The anatomy of a DQG certificate for phosphaethyne (HCP) with C–P at 3.1 Å, (10e, 9o)

The model geometry is linear, with these bond lengths in Å: C–P 1.54; C–H 1.08. From there C–P is set to 3.1 Å, the pieces moving rigidly. H is the Coulomb Hamiltonian of 10 electrons in the 9 natural orbitals of a ¹A₁ CASSCF/cc-pVDZ solution, with 6 inner orbitals (4 a₁, 1 b₁, 1 b₂) kept full. This finite model is defined by its integrals in double precision, and its lower bounds say nothing about the continuum.

Orbitals (C2v labels; main atomic weights):
1 (a₁): P 3sσ
2 (a₁): σ(C–H); C 2s 43%, H 1s 40%
3 (a₁): σ(C–P); P 3p 45%, C 2p 30%
4 (b₁), 5 (b₂): π(C–P); P 3p 52%, C 2p 48%
6 (b₁), 7 (b₂): π*(C–P); C 2p 52%, P 3p 48%
8 (a₁): σ*(C–P); P 3p 55%, C 2p 22%
9 (a₁): σ*(C–H); H 1s 53%, C 2p 31%

The determinant Φ with occupations |222220000⟩ lies at −378.5403 hartree. E is H's lowest singlet eigenvalue, in millihartree (mEh) from there, and −E will be called the correlation energy. Which spin and symmetry blocks of the D, Q and G conditions carry the lower bound, and which squares hold its slack?

Energy bounds are rounded outwards (lower ones down, upper ones up). The gaps and percentages that follow come from the printed numbers, except the channels' shares in Φ and Ψ, which are rounded to add up to 100%.

⟨H⟩ is linear in the one- and two-electron density matrices (the moments), so its minimum under conditions that every state obeys is a lower bound, here certified in interval arithmetic. The minimizing moments are called the optimum. With annihilators a, occupations n = a†a and their total N, ⟨B†B⟩ ≥ 0 for any linear combination B of monomials aa (D), a†a† (Q) or a†a (G). For aaa (T1) or a†aa (T2), the three-electron terms cancel in ⟨B†B + BB†⟩ ≥ 0. T2′ is ⟨B†B + CC†⟩ ≥ 0, where C is of type a†aa and B adds single annihilators to it. The moments are spin-invariant, and obey the sum rules ⟨X(N − 10)⟩ = ⟨XS_z⟩ = 0 for X = 1 or a†a. So the 10 electrons form 15 singlet and 30 triplet pairs, and the 8 holes 10 and 18. The singlet operators are P(p,q) = (a_p↑a_q↓ + a_q↑a_p↓)/√2, P(p,p) = a_p↑a_p↓ and C(p,q) = (a†_p↑a_q↑ + a†_p↓a_q↓)/√2, and the triplets are represented by R(p,q) = a_p↑a_q↑ and M(p,q) = a†_p↑a_q↓. Each condition thus splits into a singlet and a triplet channel, which are matrices with a row for each operator.

Full CI (1,436 ¹A₁ functions) gives a state Ψ with the leading weights |222220000⟩ 0.159, |222111100⟩ 0.132, |222022000⟩ 0.102, |222200200⟩ 0.102, |221121010⟩ 0.072, |221210110⟩ 0.072 and occupations 1.999, 1.980, 1.399, 1.119, 1.119, 0.881, 0.881, 0.602, 0.020. With such a weight, Φ may lie well above the Hartree–Fock determinant, which would make relative gaps look smaller. Ψ proves E ≤ −475.255 and is numerically exact, so a lower bound's gap to that is its own slack. DQG gives E ≥ −495.3 in 0.6 s, a gap of 20.045 mEh, or 4.2% of the correlation energy.

The multipliers found write H − L = Σ w B†B, with L the bound and w ≥ 0 in mEh, up to the sum rules and the spin average. So in Φ the squares add up to −L = 495.3 mEh. These are the largest, with the leading terms of each normalized B (all such details are uncertified).
block | terms of B that annihilate Φ | its other terms | w | ⟨B†B⟩ in Φ | product
G singlet A₁ | 0.45 C(9,9) + 0.33 C(3,8) − 0.30 C(4,6) + … | 0.43 C(2,2) − 0.30 C(1,1) − 0.26 C(6,4) + 0.26 C(7,5) + 0.19 C(8,3) + … | 1353 | 0.18 | 244
G singlet A₁ | 0.43 C(2,9) − 0.37 C(3,9) − 0.33 C(8,9) + … | −0.28 C(2,2) + 0.16 C(3,3) + 0.16 C(8,3) − 0.16 C(6,4) + 0.16 C(7,5) + … | 663 | 0.087 | 57.7
D singlet A₁ | 0.48 P(4,6) + 0.48 P(5,7) − 0.39 P(6,6) + … | −0.34 P(4,4) + 0.34 P(5,5) | 100 | 0.23 | 23.0
D singlet A₂ | 0.55 P(6,7) − 0.48 P(4,7) + 0.48 P(5,6) | −0.48 P(4,5) | 100 | 0.23 | 23.0
That is 70% of the sum.

In Ψ they add up to the gap, and the bound would be exact if every B annihilated Ψ. These are the largest there.
block | terms of B that annihilate Φ | its other terms | w | ⟨B†B⟩ in Ψ | product
G triplet A₁ | 0.95 M(2,9) − 0.17 M(8,9) + … | −0.09 M(9,2) + 0.04 M(9,3) + 0.03 M(8,3) + 0.03 M(6,4) − 0.03 M(7,5) + … | 1107 | 0.0021 | 2.32
G triplet A₁ | 0.49 M(3,3) + 0.37 M(3,9) − 0.33 M(1,9) + … | 0.15 M(8,3) + … | 46.4 | 0.046 | 2.13
G singlet A₁ | 0.43 C(2,9) − 0.37 C(3,9) − 0.33 C(8,9) + … | −0.28 C(2,2) + 0.16 C(3,3) + 0.16 C(8,3) − 0.16 C(6,4) + 0.16 C(7,5) + … | 663 | 0.0016 | 1.06
G singlet A₁ | 0.45 C(9,9) + 0.33 C(3,8) − 0.30 C(4,6) + … | 0.43 C(2,2) − 0.30 C(1,1) − 0.26 C(6,4) + 0.26 C(7,5) + 0.19 C(8,3) + … | 1353 | 0.00075 | 1.01
That is 33% of the sum.

Each channel's share of those two sums, over all its squares before rounding, and the bound without it:
channel | rows | in Φ | in Ψ | E ≥ without it | factor on the gap
D singlet | 45 | 16% | 9% | −505.3 | ×1.50
D triplet | 36 | < 1% | 4% | −495.5 | ×1.01
Q singlet | 45 | 16% | 11% | −549.2 | ×3.69
Q triplet | 36 | < 1% | 1% | −495.6 | ×1.01
G singlet | 81 | 65% | 38% | −2374 | ×94.7
G triplet | 81 | 3% | 37% | −507.6 | ×1.61

Without the G singlet, the optimum violates G, for example on orbitals 3 [σ(C–P)], 4 [π(C–P)], 6 [π*(C–P)] and 8 [σ*(C–P)]. Take B₁ = a†₆↑a₄↑, B₂ = a†₄↓a₆↓ and B₃ = a†₃↑a₈↑.
rounded mean of | Ψ | optimum
B₁†B₁ = n₄↑(1−n₆↑) = n₄↑ − n₄↑n₆↑ | 0.458 | 0.404
B₂†B₂ = (1−n₄↓)n₆↓ = n₆↓ − n₄↓n₆↓ | 0.339 | 0.384
B₃†B₃ = (1−n₃↑)n₈↑ = n₈↑ − n₃↑n₈↑ | 0.214 | 0.140
B₁†B₂ = a†₄↑a₆↑a†₄↓a₆↓ = a†₄↑a†₄↓a₆↓a₆↑ | −0.340 | −0.445
B₁†B₃ = a†₄↑a₆↑a†₃↑a₈↑ = −a†₃↑a†₄↑a₈↑a₆↑ | −0.089 | 0.163
B₂†B₃ = a†₆↓a₄↓a†₃↑a₈↑ = −a†₃↑a†₆↓a₈↑a₄↓ | 0.083 | 0.203
For B = B₁ + B₂ − B₃, the last column gives ⟨B†B⟩ = 0.404 + 0.384 + 0.140 − 2×0.445 − 2×0.163 − 2×0.203 = −0.694, against 0.343 in Ψ.

Without the Q singlet, the optimum violates Q, for example on orbitals 1 [P 3sσ], 4 [π(C–P)] and 6 [π*(C–P)]. Take B₁ = a†₄↑a†₆↓, B₂ = a†₄↓a†₆↑ and B₃ = a†₁↑a†₁↓.
rounded mean of | Ψ | optimum
B₁†B₁ = (1−n₄↑)(1−n₆↓) = 1 − n₄↑ − n₆↓ + n₄↑n₆↓ | 0.052 | 0.073
B₂†B₂ = (1−n₄↓)(1−n₆↑) = 1 − n₄↓ − n₆↑ + n₄↓n₆↑ | 0.052 | 0.073
B₃†B₃ = (1−n₁↑)(1−n₁↓) = 1 − n₁↑ − n₁↓ + n₁↑n₁↓ | 0.000 | 0.041
B₁†B₂ = a₆↓a₄↑a†₄↓a†₆↑ = a†₄↓a†₆↑a₆↓a₄↑ | 0.050 | 0.043
B₁†B₃ = a₆↓a₄↑a†₁↑a†₁↓ = a†₁↑a†₁↓a₆↓a₄↑ | 0.000 | −0.070
B₂†B₃ = a₆↑a₄↓a†₁↑a†₁↓ = a†₁↑a†₁↓a₆↑a₄↓ | 0.000 | 0.070
For B = B₁ − B₂ + B₃, the last column gives ⟨B†B⟩ = 0.073 + 0.073 + 0.041 − 2×0.043 − 2×0.070 − 2×0.070 = −0.179, against 0.004 in Ψ.

Without the G triplet, the optimum violates G, for example on orbitals 3 [σ(C–P)] and 4, 5 [π(C–P)]. Take B₁ = a†₄↑a₄↓, B₂ = a†₅↑a₅↓ and B₃ = a†₃↑a₃↓.
rounded mean of | Ψ | optimum
B₁†B₁ = (1−n₄↑)n₄↓ = n₄↓ − n₄↑n₄↓ | 0.153 | 0.075
B₂†B₂ = (1−n₅↑)n₅↓ = n₅↓ − n₅↑n₅↓ | 0.153 | 0.075
B₃†B₃ = (1−n₃↑)n₃↓ = n₃↓ − n₃↑n₃↓ | 0.130 | 0.068
B₁†B₂ = a†₄↓a₄↑a†₅↑a₅↓ = a†₄↓a†₅↑a₅↓a₄↑ | −0.060 | −0.091
B₁†B₃ = a†₄↓a₄↑a†₃↑a₃↓ = a†₃↑a†₄↓a₄↑a₃↓ | −0.049 | −0.076
B₂†B₃ = a†₅↓a₅↑a†₃↑a₃↓ = a†₃↑a†₅↓a₅↑a₃↓ | −0.049 | −0.076
For B = B₁ + B₂ + B₃, the last column gives ⟨B†B⟩ = 0.075 + 0.075 + 0.068 − 2×0.091 − 2×0.076 − 2×0.076 = −0.268, against 0.120 in Ψ.

Without the D singlet, the optimum violates D, for example on orbitals 5 [π(C–P)], 7 [π*(C–P)] and 9 [σ*(C–H)]. Take B₁ = a₅↓a₅↑, B₂ = a₇↓a₇↑ and B₃ = a₉↓a₉↑.
rounded mean of | Ψ | optimum
B₁†B₁ = n₅↑n₅↓ | 0.406 | 0.416
B₂†B₂ = n₇↑n₇↓ | 0.287 | 0.181
B₃†B₃ = n₉↑n₉↓ | 0.006 | 0.015
B₁†B₂ = a†₅↑a†₅↓a₇↓a₇↑ | −0.340 | −0.280
B₁†B₃ = a†₅↑a†₅↓a₉↓a₉↑ | 0.000 | −0.020
B₂†B₃ = a†₇↑a†₇↓a₉↓a₉↑ | 0.000 | −0.012
For B = 2B₁ + 3B₂ + 2B₃, the last column gives ⟨B†B⟩ = 4×0.416 + 9×0.181 + 4×0.015 − 12×0.280 − 8×0.020 − 12×0.012 = −0.311, against 0.151 in Ψ.

Dropping a single symmetry block of G gives these lower bounds, and factors on the gap.
symmetry | rows | singlet | triplet
A₁ | 33 | −2374 (×94.7) | −507.6 (×1.61)
A₂ | 8 | −496.4 (×1.05) | −495.3 (×1.00)
B₁ | 20 | −501.1 (×1.29) | −495.3 (×1.00)
B₂ | 20 | −501.1 (×1.29) | −495.3 (×1.00)

Adding three-index channels to DQG, one at a time:
added | rows | E ≥ | gap closed | seconds
T1 doublet | 240 | −481.44 | 69% | 1.5
T1 quartet | 84 | −494.29 | 5.0% | 0.9
T2′ doublet | 738 | −476.298 | 95% | 7.6
T2′ quartet | 324 | −488.27 | 35% | 1.5
all four | 1386 | −476.249 | 95% | 8.6